Anharmonic zero-point energy of Al₂O

In dimensionless normal coordinates q ∈ ℝ⁴, without rotational and Coriolis terms, model Al₂O by H = Σωᵢ(pᵢ² + qᵢ²)/2 + V₃ + V₄ + 0.5Σqᵢ⁶, with pᵢ = −i∂ᵢ. In cm⁻¹, ω₁ = 987 (Al–O stretch), ω₂ = 504 (Al–O stretch), ω₃ = 113 (bend) and ω₄ = 113 (bend), and

V₃ = −100q₁²q₂ − 15q₂³ + 89(q₂q₃² + q₂q₄²),
V₄ = 3.2q₁⁴ + 8.8q₁²q₂² − 24(q₁²q₃² + q₁²q₄²) + 0.68q₂⁴ − 10(q₂²q₃² + q₂²q₄²) + 8.3(q₃⁴ + q₄⁴) + 17q₃²q₄².

These are the leading terms, rounded, of a fit to B3LYP/def2-TZVPP gradients, and the sextic wall is added by hand. Bound the lowest eigenvalue E. All claims are about this model, not about experiment.

Bounds, including any figure marked "at least", are rounded outwards (lower ones down, upper ones up), and the threshold for t is rounded up. Widths and percentages come from the printed numbers.

The wall is needed. Without it, the potential along q = t(0, −1, 1, 0) is 308.5t² − 74t³ − 1.02t⁴, negative beyond t = 3.96, so a wave packet moved out there has arbitrarily low energy.

The harmonic ground state has energy 858.5, plus ¾(3.2 + 0.68 + 16.6) + ¼(8.8 − 48 − 20 + 17) = 4.81 from V₄ and 3.75 from the wall. So E ≤ 867.06. At second order, V₃'s mean slopes lower this by 16.5²/1008 = 0.270, and its three-quantum states by 6.546 (2.713 from q₂q₃²). The result, 860.244, is no bound.

For polynomials Wᵢ(q), ‖(∂ᵢ + Wᵢ)ψ‖² ≥ 0 says that pᵢ² ≥ ∂ᵢWᵢ − Wᵢ². So E ≥ L if the potential plus Σωᵢ(∂ᵢWᵢ − Wᵢ²)/2 − L is a sum of squares. A semidefinite program finds W and Gram matrices of sizes 10, 6, 6, 2, 6, 2, 2 and 1, which are then made exact and checked. The slack is the distance from L to the best upper bound, 859.73, relative to the 7.33 by which the harmonic state lies above that.

terms in Wᵢ | coefficients | L | slack | time
linear | 5 | 668.5 | 2610% | 100 ms
linear, and qᵢ², qᵢ³ | 10 | 729.3 | 1780% | 100 ms
any quadratic (without qᵢ³) | 12 | 815.6 | 602% | 100 ms
cubic in qᵢ and one other mode | 28 | 858.2 | 21% | 100 ms
any cubic | 28 | 858.2 | 21% | 100 ms

Ritz's method gives E ≤ 865.42 with up to 2 quanta (15 states), 860.02 with up to 4 quanta (70 states), 859.79 with up to 6 quanta (210 states) and 859.73 with up to 14 quanta (3060 states).

The last certificate's largest terms are

W₁ ≈ 0.998q₁ − 0.08q₁q₂ − 0.016q₁q₃² − 0.016q₁q₄² + 0.007q₁q₂²
W₂ ≈ 1.005q₂ + 0.121q₃² + 0.121q₄² − 0.054 − 0.041q₁²
W₃ ≈ 1.004q₃ + 0.238q₂q₃ + 0.049q₃³ − 0.048q₁²q₃ + 0.038q₃q₄²
W₄ ≈ 1.004q₄ + 0.238q₂q₄ + 0.049q₄³ − 0.048q₁²q₄ + 0.038q₃²q₄

To first order, 89q₂q₃² calls for 2·89/730 = 0.24 as the coefficient of q₂q₃ in W₃; the optimum has 0.24. The dual program is a relaxation: it minimizes the energy over moments of q that obey just these inequalities. The next table gives the fall in L when one Wᵢ alone is kept linear, and uncertified moments for linear W / cubic W / the best Ritz state.

mode | loss | ⟨q⟩ | ⟨q²⟩ | ⟨q⁴⟩
1 (987) | 11 | 0 | 0.525 / 0.505 / 0.503 | 4.69 / 0.76 / 0.76
2 (504) | 85 | −0.160 / −0.031 / −0.029 | 0.987 / 0.520 / 0.517 | 6.30 / 0.79 / 0.80
3 (113) | 2.1 | 0 | 0.812 / 0.489 / 0.482 | 5.56 / 0.70 / 0.68
4 (113) | 2.1 | 0 | 0.812 / 0.489 / 0.482 | 5.56 / 0.70 / 0.68

Of the first row's slack, the second row (one-mode terms) removes 32%, and the fourth (those and pairs of modes) 99.20%. For this model of Al₂O, 858.2 ≤ E ≤ 859.73, a width of 0.18% of E. The harmonic value 858.5 is not excluded, and the second-order one is too high by at least 0.51. With the wall raised from 0.5, the same methods give [862.5, 866.3] (width 3.8) at 1.5 and [875.4, 884.4] (width 9.0) at 5.

Gaps and ratios use the printed bounds unless stated. Intermediate decimals and uncertified values are each rounded from full precision. The final lower bound is the row 'any cubic', and needs its whole certificate, not just the terms printed.